An electron in a nanocrystal of tetrahedral symmetry with 10 facets

In nm, the crystal is cut out by x ≤ 2 and x + y + z ≤ 5, with their images under permutations of x, y and z and changes of two signs. Bound the lowest eigenvalue λ of the continuum −∇² with hard walls, and the confinement energy 38.1λ/m meV for an effective mass of m = 0.2 electron masses.

Bounds are rounded outwards (lower ones down, upper ones up). Gaps, percentages and energies in meV come from the printed bounds.

facet | copies | corners | area | distance from (0, 0, 0) | copies×area/distance
x = 2 | 6 | (2, −2, −1), (2, −1, −2), (2, 2, −2), (2, 2, 1), (2, 1, 2), (2, −2, 2) | 15 | 2 | 45
x + y + z = 5 | 4 | (2, 2, 1), (1, 2, 2), (2, 1, 2) | √3/2 | 5√3/3 | 6/5

The volume is 60 + 10/3 = 190/3, and a ball of that volume has a lower level (Faber–Krahn), so λ ≥ 1.614. A trial state that is constant on scaled copies of the surface gives λ ≤ π²Σ(area/distance)/(3×volume) ≈ π²×46.200/(3×63.333), at most 2.400.

The section at height z or −z has the area S = 16 for 0 ≤ z ≤ 1 and 15 + 2z − z² for 1 ≤ z ≤ 2. By Faber–Krahn in the plane it costs at least V = (2.4048255…)²π/S, so the lowest level of −f″ + Vf is a lower bound. With each slab's least V, integrate −f″ + Vf = 1.74f downwards from f(2) = 0:

down to z | largest S | V ≥ | −f′/f
1.9 | 15.19 | 1.19 | 9.98
1.8 | 15.36 | 1.18 | 4.96
1.7 | 15.51 | 1.17 | 3.28
1.6 | 15.64 | 1.16 | 2.42
1.5 | 15.75 | 1.15 | 1.90
1.4 | 15.84 | 1.14 | 1.55
1.3 | 15.91 | 1.14 | 1.29
1.2 | 15.96 | 1.13 | 1.09
1.1 | 15.99 | 1.13 | 0.924
1 | 16.00 | 1.13 | 0.790
0.9 | 16.00 | 1.13 | 0.676
0.8 | 16.00 | 1.13 | 0.575
0.7 | 16.00 | 1.13 | 0.486
0.6 | 16.00 | 1.13 | 0.405
0.5 | 16.00 | 1.13 | 0.331
0.4 | 16.00 | 1.13 | 0.261
0.3 | 16.00 | 1.13 | 0.195
0.2 | 16.00 | 1.13 | 0.131
0.1 | 16.00 | 1.13 | 0.069
0 | 16.00 | 1.13 | 0.0079

With no node and f still growing at the middle, λ ≥ 1.74. Among states even under x ↔ y and x ↔ −y, Liu's Crouzeix–Raviart bound (10584 faces) puts the first two levels above 1.70 and 3.16. Given the second, Lehmann–Goerisch turns each Ritz upper bound into a lower one, here with polynomials on 58 tetrahedra:

degree | functions | lower | upper | gap/upper | time
2 | 74 | 1.805 | 1.885 | 4.2% | 20 ms
3 | 253 | 1.8496 | 1.8520 | 0.13% | 30 ms
4 | 604 | 1.850904 | 1.851004 | 0.0054% | 0.1 s
6 | 2054 | 1.8509613 | 1.8509672 | 0.00032% | 0.5 s

With 1.8509613 ≤ λ ≤ 1.8509672, the energy is 352.608 to 352.610 meV, of which Faber–Krahn proves 87% and the slices 94%. The lowest level that is odd under x ↔ y lies in [3.7002, 3.7031], by the same method, so it is 352.27 to 352.84 meV higher.